Six protons and six neutrons in the 0f7/2 shell with J = 0 and J = 7 pairing: bounds on the lowest I = 8, T = 0 level

Six protons and six neutrons occupy one j = 7/2 orbit, a finite basis of 16 states, as in the simplest model of ⁵²Fe on a ⁴⁰Ca core. In MeV,
H = −n₀ − n₇,
where n_J counts the pairs of angular momentum J = 0, …, 7 (isospin 1 for even J, 0 for odd). Bound E, the lowest of the three levels with total spin I = 8 and isospin T = 0.

Bounds are rounded outwards (lower ones down, upper ones up). Gaps and percentages come from the printed numbers.

⟨H⟩ depends only on the mean n_J ≥ 0, so minimizing it under any conditions that every state obeys bounds E from below. There are 12·11/2 = 66 pairs, so E ≥ 66·(−1) = −66. Written as a sum over pairs, T² fixes Y = n₀ + n₂ + n₄ + n₆ at T(T + 1)/2 + 3·12·10/8 = 45. Likewise I² fixes X = 2 n₁ + 6 n₂ + 12 n₃ + 20 n₄ + 30 n₅ + 42 n₆ + 56 n₇ at I(I + 1) + 12·10·j(j + 1) = 72 + 1890 = 1962. These sum rules give −47.29, at n₀ = 184/7, n₆ = 131/7 and n₇ = 21.

The square of the rank-k multipole operator (k = 2, …, 7) can't be negative. Recoupled into pairs, it is G_k = 12 + 2 Σ R_k(J) n_J ≥ 0, with R_k(J) = −8(−1)^J{7/2 7/2 J; 7/2 7/2 k} (a 6j symbol). The isovector one (k ≥ 1) is G′_k = 36 + 2 (Σ_(J even) − 3 Σ_(J odd)) R_k(J) n_J ≥ 0. The four holes form pairs too. In a channel of w = 2J + 1 (singlet) or 3(2J + 1) (triplet) states, reordering the operators counts h_J = n_J + w(1 − 2·12/16) ≥ 0 of them, so n₀ ≥ 3/2, n₁ ≥ 3/2, n₂ ≥ 15/2, n₃ ≥ 7/2, n₄ ≥ 27/2, n₅ ≥ 11/2, n₆ ≥ 39/2 and n₇ ≥ 15/2. The SO(5) quasi-spin Casimir gives n₀ = [(12 − v)(10 − v)/4 + t(t + 1)]/8 at seniority v and reduced isospin t. State counting allows (v, t) = (4, 0), so n₀ = 3/2.

Of these 22 inequalities the minimum violates 14. Each step imposes the violated one that raises the bound most. Only the closest runners-up are named.
1. Imposing n₀ ≤ 3/2 gives E ≥ −22.50, at n₀ = 3/2, n₂ = 6, n₄ = 75/2 and n₇ = 21. In its place, G₇ (which was −41) would give −24.74, G′₁ (which was −102) would give −30.27 and G₅ (which was −45) would give −33.65.
2. G′₁ = 36 − (126 n₀ − 354 n₁ + 102 n₂ − 234 n₃ + 46 n₄ − 18 n₅ − 42 n₆ + 294 n₇)/63 is −102 there. Imposing G′₁ ≥ 0 gives E ≥ −15.06, at n₀ = 3/2, n₁ = 67/9, n₂ = 71/4, n₆ = 103/4 and n₇ = 122/9. In its place, n₅ ≥ 11/2 would give −17.00, n₃ ≥ 7/2 would give −19.00 and n₆ ≥ 39/2 would give −19.23.
3. Imposing n₅ ≥ 11/2 gives E ≥ −12.21, at n₀ = 3/2, n₁ = 259/54, n₂ = 71/4, n₅ = 11/2, n₆ = 103/4 and n₇ = 289/27. In its place, G′₂ (which was −36) would give −13.48.
4. Imposing n₃ ≥ 7/2 gives E ≥ −11.56, at n₀ = 3/2, n₁ = 35/18, n₂ = 71/4, n₃ = 7/2, n₅ = 11/2, n₆ = 103/4 and n₇ = 181/18. In its place, n₄ ≥ 27/2 would give no gain.
5. Imposing n₄ ≥ 27/2 gains nothing, but moves the minimum to n₀ = 3/2, n₁ = 35/18, n₂ = 19/2, n₃ = 7/2, n₄ = 27/2, n₅ = 11/2, n₆ = 41/2 and n₇ = 181/18.
Now all 22 hold. The linear program's multipliers give a certificate, in which no term after the first is negative in this sector. Using Σ n_J = 66,
H = −104/9 + (3/2 − n₀) + (7/96) G′₁ + (14/27) h₅ + (5/27) h₃ + (59/108) (Y − 45) − (1/216) (X − 1962) ≥ −104/9.
Leaving out one group at a time, the linear program falls to −13.25 without seniority, to −12.04 without the hole pairs and to −12.00 without the G′_k, and can spare the even-rank G_k or the odd-rank G_k.

Trial states in this sector bound E from above. One of greatest G₂, with n_J ≈ 1.50, 1.90, 8.34, 3.70, 14.43, 6.07, 20.73, 9.33, gives E ≤ −10.83. The best I = 8, T = 0 vector in 14 determinants (30 ms), with n_J ≈ 1.50, 1.57, 7.97, 3.92, 15.52, 5.97, 20.01, 9.54, gives E ≤ −11.03. The best vector's excess of 0.53 MeV over −11.56 comes from the certificate's terms (multiplier times value in the unrounded state), led by (14/27)·0.466 for h₅ (46%), (7/96)·2.69 for G′₁ (37%) and (5/27)·0.423 for h₃ (15%). The other 2% is rounding.

For O of the form a†a†a† (T1) or a†a†a (T2), the three-body terms of O†O + OO† ≥ 0 cancel, which leaves 37 matrix conditions on the n_J, of size ≤ 8. Another minimum of the linear program violates seven, above all T2 at rank 5/2 and isospin 3/2. With all 37, a minimum (uncertified) has n_J ≈ 1.50, 1.77, 9.19, 3.96, 13.50, 5.51, 20.81, 9.75.
conditions | E ≥ | gap | time
sum rules | −47.29 | 5412% | <1 ms
linear program | −11.56 | 79% | 2 ms
+ T1 | −11.56 | 79% | 20 ms
+ T2 | −11.26 | 34% | 70 ms
Gaps to the upper bound are shares of the 0.67 MeV of binding below −10.36, the mean energy of all T = 0 states. So −11.26 ≤ E ≤ −11.03 MeV, with the lower bound from the T2 row, whose own certificate isn't printed.

Adding ⟨H⟩ ≤ −11.03 and extremizing each n_J encloses its mean in the true lowest state.
J | linear program | + T1, T2
0 | 1.50 to 1.50 | 1.50 to 1.50
1 | 1.50 to 2.47 | 1.50 to 2.35
2 | 7.50 to 9.50 | 7.50 to 9.29
3 | 3.50 to 4.47 | 3.50 to 4.47
4 | 13.50 to 16.50 | 13.50 to 16.36
5 | 5.50 to 6.47 | 5.50 to 6.21
6 | 19.50 to 21.29 | 19.64 to 21.22
7 | 9.53 to 10.06 | 9.53 to 9.76